How much charge puts BHe⁶⁺'s 4fφ level at −25/18?

An electron in ℝ³ has H = −½Δ − λ(5/r_A + 2/r_B) in atomic units, with A and B fixed 3 apart. 4fφ is the lowest level with axial angular momentum 3. We enclose the coupling λ at which its energy is −25/18.

Bounds are rounded outwards (lower ones down, upper ones up), and the denominator ⟨P·WP⟩ is rounded down. Gaps come from the printed bounds.

Put ξ = (r_A+r_B)/3, η = (r_B−r_A)/3 and ψ = (x+iy)³e^(−2.5ξ)P(ξ,η), with AB along z. Times 2r_Ar_B, the equation becomes LP = λWP, with W = 21ξ + 9η ≥ 12 and
LP = −(ξ²−1)(P_ξξ − 5P_ξ) − 8ξ(P_ξ − 2.5P) − (1−η²)(P_ηη − 6.25P) + 8ηP_η.
L is symmetric for the weight [(ξ²−1)(1−η²)]³e^(−5ξ), under which ξ and η are independent, with ⟨ξ⟩ = 726/365, ⟨ξ²⟩ = 7633/1825, ⟨ξ³⟩ = 85022/9125, ⟨ξ⁴⟩ = 200949/9125, ⟨η²⟩ = 1/9, ⟨η⁴⟩ = 1/33, ⟨η⁶⟩ = 5/429, ⟨η⁸⟩ = 7/1287 and ⟨η¹⁰⟩ = 7/2431.

λ is the lowest eigenvalue of this problem, and Temple's bound needs a floor ρ under the second. The values of 1/λ are the eigenvalues of the attraction relative to −½Δ + 25/18. For one charge Z they are (3/5)Z times 1/4 (once), 1/5, 1/6, …, from hydrogen's levels at m = 3. By Weyl's inequality, the sum's second is at most A's second plus B's first. So 1/λ₂ ≤ (3)(1/5) + (6/5)(1/4), and ρ = 10/9 will do. Adding the two top ones already gives λ ≥ 20/21.

L acts as
L(1) = 6.25 + 20ξ − 6.25η²,
L(η) = 14.25η + 20ξη − 6.25η³,
L(η²) = −2 + 24.25η² + 20ξη² − 6.25η⁴,
L(ξ) = −5 − 1.75ξ + 25ξ² − 6.25ξη²,
L(ξη³) = −6ξη − 5η³ + 28.25ξη³ + 25ξ²η³ − 6.25ξη⁵,
so P = 6 + ξ + 10η + 8η² + 2ξη³ has LP = 16.5 + 118.25ξ + 142.5η + 25ξ² + 188ξη + 156.5η² + 153.75ξη² − 72.5η³ + 56.5ξη³ − 50η⁴ + 50ξ²η³ − 12.5ξη⁵ and WP = 126ξ + 54η + 21ξ² + 219ξη + 90η² + 168ξη² + 72η³ + 42ξ²η³ + 18ξη⁴.
Then ⟨P·LP⟩/⟨P·WP⟩ ≈ 4447.82/4243.43, the mean, is between 1.0481 and 1.0482, so λ ≤ 1.0482. The residual f = LP − 1.05WP is
16.5 − 14.05ξ + 85.8η + 2.95ξ² − 41.95ξη + 62η² − 22.65ξη² − 148.1η³ + 56.5ξη³ − 50η⁴ + 5.9ξ²η³ − 18.9ξη⁴ − 12.5ξη⁵.
Averaged over η, f² is about 810.88 − 1121.8ξ + 545.13ξ² − 109.15ξ³ + 9.1082ξ⁴, and its exact coefficients give ⟨f²⟩ ≤ 43.2. The variance is at most ⟨f²/W⟩/⟨P·WP⟩, and W ≥ 12 puts that under 43.2/(12×4243.43) ≤ 0.000849. Temple's bound, mean − variance/(ρ − mean), is λ ≥ 1.0481 − 0.000849/(10/9 − 1.0482) ≥ 1.034.

Goerisch's device recovers what W ≥ 12 wastes: for any polynomial w, ⟨f²/W⟩ ≤ 2⟨fw⟩ − ⟨Ww²⟩ + ⟨(f−Ww)²⟩/12. From 3.60 at w = 0, the best w of degrees (0,1) in ξ and η gives 3.24 (λ ≥ 1.0359), (1,2) gives 1.81 (λ ≥ 1.0413), (1,4) gives 1.15 (λ ≥ 1.0437), (2,6) gives 0.933 (λ ≥ 1.0446) and (4,8) gives 0.905 (λ ≥ 1.0447).

At w = 0, dropping any term but the 6 from 6 + ξ + 10η + 8η² + 2ξη³ leaves [0.33, 1.08] without 10η, [0.82, 1.06] without 8η², [1.000, 1.051] without ξ and [1.012, 1.050] without 2ξη³.

Lehmann's method maximizes Temple's bound over all P of given degrees in ξ and η, still with ρ = 10/9. The small w has the same degrees as P, and the large w, which the gap refers to, one more in ξ and two more in η. Each row raises whichever degree turns out to help more.
degrees | λ ≥ (small w) | λ ≥ (large w) | λ ≤ | gap/λ | time
(0,0) | 0.102 | 0.770 | 1.086 | 30% | 2 ms
(0,1) | 0.898 | 1.000 | 1.057 | 5.4% | 3 ms
(0,2) | 1.002 | 1.033 | 1.050 | 1.6% | 4 ms
(1,2) | 1.0324 | 1.0417 | 1.0484 | 0.64% | 10 ms
(1,3) | 1.04512 | 1.04672 | 1.04766 | 0.090% | 20 ms
(1,4) | 1.04690 | 1.04735 | 1.04762 | 0.026% | 30 ms
(2,4) | 1.047418 | 1.047534 | 1.047595 | 0.0058% | 60 ms
(2,5) | 1.047549 | 1.047576 | 1.047593 | 0.0016% | 90 ms
(3,5) | 1.0475822 | 1.0475884 | 1.0475918 | 0.00032% | 0.2 s

By scaling, charges 5 and 2 at the distance 3λ have the energy (−25/18)/λ². By the virial theorem, distance times energy falls as they part, so BHe⁶⁺ at 3 has 4fφ above (−25/18)/1.047588 ≥ −1.326.